Entropy of ternary arrays with restricted plaquette sums

Each site of the infinite square lattice holds 0, 1 or 2, and every 2×2 block must sum to 2, 3, 4 or 5. All such arrays have weight 1. Bound κ = lim Z^(1/N), where Z sums these weights on a rectangle of N sites with free boundaries. The entropy per site is ln κ.

Bounds are rounded outwards (lower ones down, upper ones up), and the gaps between them come from the printed numbers.

Let λₙ and μₙ be the growth factors of Z per row on an open strip and on a cylinder, with rows of n sites. Building Z column by column instead uses a matrix S that is symmetric, because the weights are mirror symmetric. Rayleigh's principle for S, with half of a strip as trial vector, gives κ^(n−m) ≥ λₙ/λₘ for odd m < n, and tr Sⁿ gives κⁿ ≤ μₙ for even n (Calkin–Wilf).

Each growth factor is the top eigenvalue of a transfer matrix T. Rows equivalent under spatial symmetry form one class, as do those joined by a slash, which continue alike. Entry (i, j) sums the weights of all rows of class j that can follow one of class i. Rows that are forbidden, or that nothing can follow, are left out.

Strip of 1, on 0, 1, 2: T = [1 1 1; 1 1 1; 1 1 1], so λ₁ = 3.
Strip of 2, on 00, 01, 02/11, 12, 22: T = [0 0 3 2 1; 0 2 3 2 1; 1 2 3 2 0; 1 2 3 0 0; 1 2 0 0 0] maps (15, 21, 22, 17, 8) to (108, 150, 157, 123, 57), so 57/8 ≤ λ₂ ≤ 123/17. Numerically, λ₂ ≈ 7.1604. Closing it changes nothing, so μ₂ = λ₂.
Strip of 3, on 000, 001, 002, 010/101, 011/102, 012, 020/111/202, 021/112, 022, 121/212, 122, 222: T = [0 0 0 0 0 0 3 4 2 2 2 1; 0 0 0 0 2 1 3 4 2 2 2 1; 0 0 1 0 2 1 3 4 1 2 1 0; 0 0 0 2 4 2 3 4 2 2 2 1; 0 1 1 2 4 2 3 4 1 2 1 0; 0 1 1 2 4 1 3 2 1 0 0 0; 1 2 2 2 4 2 3 4 0 2 0 0; 1 2 2 2 4 1 3 2 0 0 0 0; 1 2 1 2 2 1 0 0 0 0 0 0; 1 2 2 2 4 0 3 0 0 0 0 0; 1 2 1 2 2 0 0 0 0 0 0 0; 1 2 0 2 0 0 0 0 0 0 0 0] maps (25, 32, 31, 44, 45, 34, 48, 38, 19, 32, 17, 10) to (442, 566, 551, 778, 795, 604, 847, 673, 332, 563, 298, 177), so 332/19 ≤ λ₃ ≤ 551/31. Numerically, λ₃ ≈ 17.675.
Cylinder of 3, on 000, 001, 002, 011, 012, 022, 111, 112, 122, 222: T = [0 0 0 0 0 3 1 3 3 1; 0 0 0 1 4 3 1 3 3 1; 0 0 2 1 4 1 1 3 1 0; 0 1 1 3 6 2 1 3 2 0; 0 2 2 3 4 1 1 1 0 0; 1 3 1 2 2 0 0 0 0 0; 1 3 3 3 6 0 1 3 0 0; 1 3 3 3 2 0 1 0 0 0; 1 3 1 2 0 0 0 0 0 0; 1 3 0 0 0 0 0 0 0 0] maps (7, 12, 11, 16, 13, 8, 18, 12, 6, 3) to (99, 167, 158, 231, 184, 112, 256, 168, 86, 43), so 167/12 ≤ μ₃ ≤ 231/16. Numerically, μ₃ ≈ 14.194.
Cylinder of 4, on 0000, 0001, 0002, 0011, 0012, 0022, 0101, 0102/0111, 0112, 0121, 0122, 0202/1111, 0212/1112, 0222, 1122, 1212, 1222, 2222: T = [0 0 0 0 0 0 0 0 0 0 0 3 8 4 4 2 4 1; 0 0 0 0 0 0 0 2 4 1 4 3 8 4 4 2 4 1; 0 0 1 0 2 2 0 2 4 1 4 3 8 1 2 2 1 0; 0 0 0 1 2 1 0 4 6 2 6 3 8 2 3 2 2 0; 0 0 1 1 3 2 0 4 6 2 3 3 4 1 1 0 0 0; 0 0 2 1 4 1 0 4 2 2 2 0 0 0 0 0 0 0; 0 0 0 0 0 0 2 8 8 4 8 3 8 4 4 2 4 1; 0 1 1 2 4 2 2 8 8 4 4 3 8 1 2 2 1 0; 0 2 2 3 6 1 2 8 6 2 2 3 4 0 1 0 0 0; 0 1 1 2 4 2 2 8 4 1 2 3 2 1 0 0 0 0; 0 2 2 3 3 1 2 4 2 1 1 0 0 0 0 0 0 0; 1 4 4 4 8 0 2 8 8 4 0 3 8 0 0 2 0 0; 1 4 4 4 4 0 2 8 4 1 0 3 2 0 0 0 0 0; 1 4 1 2 2 0 2 2 0 1 0 0 0 0 0 0 0 0; 1 4 2 3 2 0 2 4 2 0 0 0 0 0 0 0 0 0; 1 4 4 4 0 0 2 8 0 0 0 3 0 0 0 0 0 0; 1 4 1 2 0 0 2 2 0 0 0 0 0 0 0 0 0 0; 1 4 0 0 0 0 2 0 0 0 0 0 0 0 0 0 0 0] maps (15, 23, 23, 29, 24, 13, 39, 41, 34, 27, 16, 45, 31, 11, 16, 22, 9, 5) to (576, 885, 885, 1123, 906, 502, 1490, 1555, 1307, 1035, 617, 1720, 1177, 423, 598, 856, 348, 185), so 185/5 ≤ μ₄ ≤ 856/22. Numerically, μ₄ ≈ 38.191.

Each eigenvalue lies between a Rayleigh quotient and the largest ratio (Tv)ᵢ/vᵢ of a positive vector (Collatz–Wielandt), and what follows uses those enclosures unrounded, or the exact values. The table takes the best m, and gives the least gap so far in ln κ over the entropy, Δ ≈ 0.904 per site.
n | m | κ ≥ | κ ≤ | gap/Δ | time
2 | 1 | 2.3868 | 2.6760 | 13% | <0.01 s
3 | 1 | 2.4272 | – | 11% | <0.01 s
4 | 3 | 2.4645 | 2.4860 | 0.96% | <0.01 s
5 | 3 | 2.4678 | – | 0.81% | <0.01 s
6 | 5 | 2.4686 | 2.4719 | 0.15% | <0.01 s
7 | 5 | 2.4693 | – | 0.12% | <0.01 s
8 | 7 | 2.46938 | 2.47000 | 0.028% | 0.07 s
9 | 7 | 2.46955 | – | 0.020% | 0.06 s
10 | 9 | 2.46955 | 2.46969 | 0.0063% | 0.7 s
11 | 9 | 2.469600 | – | 0.0040% | 0.7 s
12 | 11 | 2.469600 | 2.469628 | 0.0013% | 11 s

Parity matters here: λ₅/λ₄ = 2.4711 exceeds κ and μ₃^(1/3) = 2.421 is below κ.

Altogether 0.904056 ≤ ln κ ≤ 0.904068. With activities exp(∓0.01) for state 2, μ₁₂ gives κ ≤ 2.463923 and κ ≤ 2.475368. By convexity, with κ ≥ 2.469600, its share ρ of the sites obeys 0.2301 ≤ ρ ≤ 0.2333.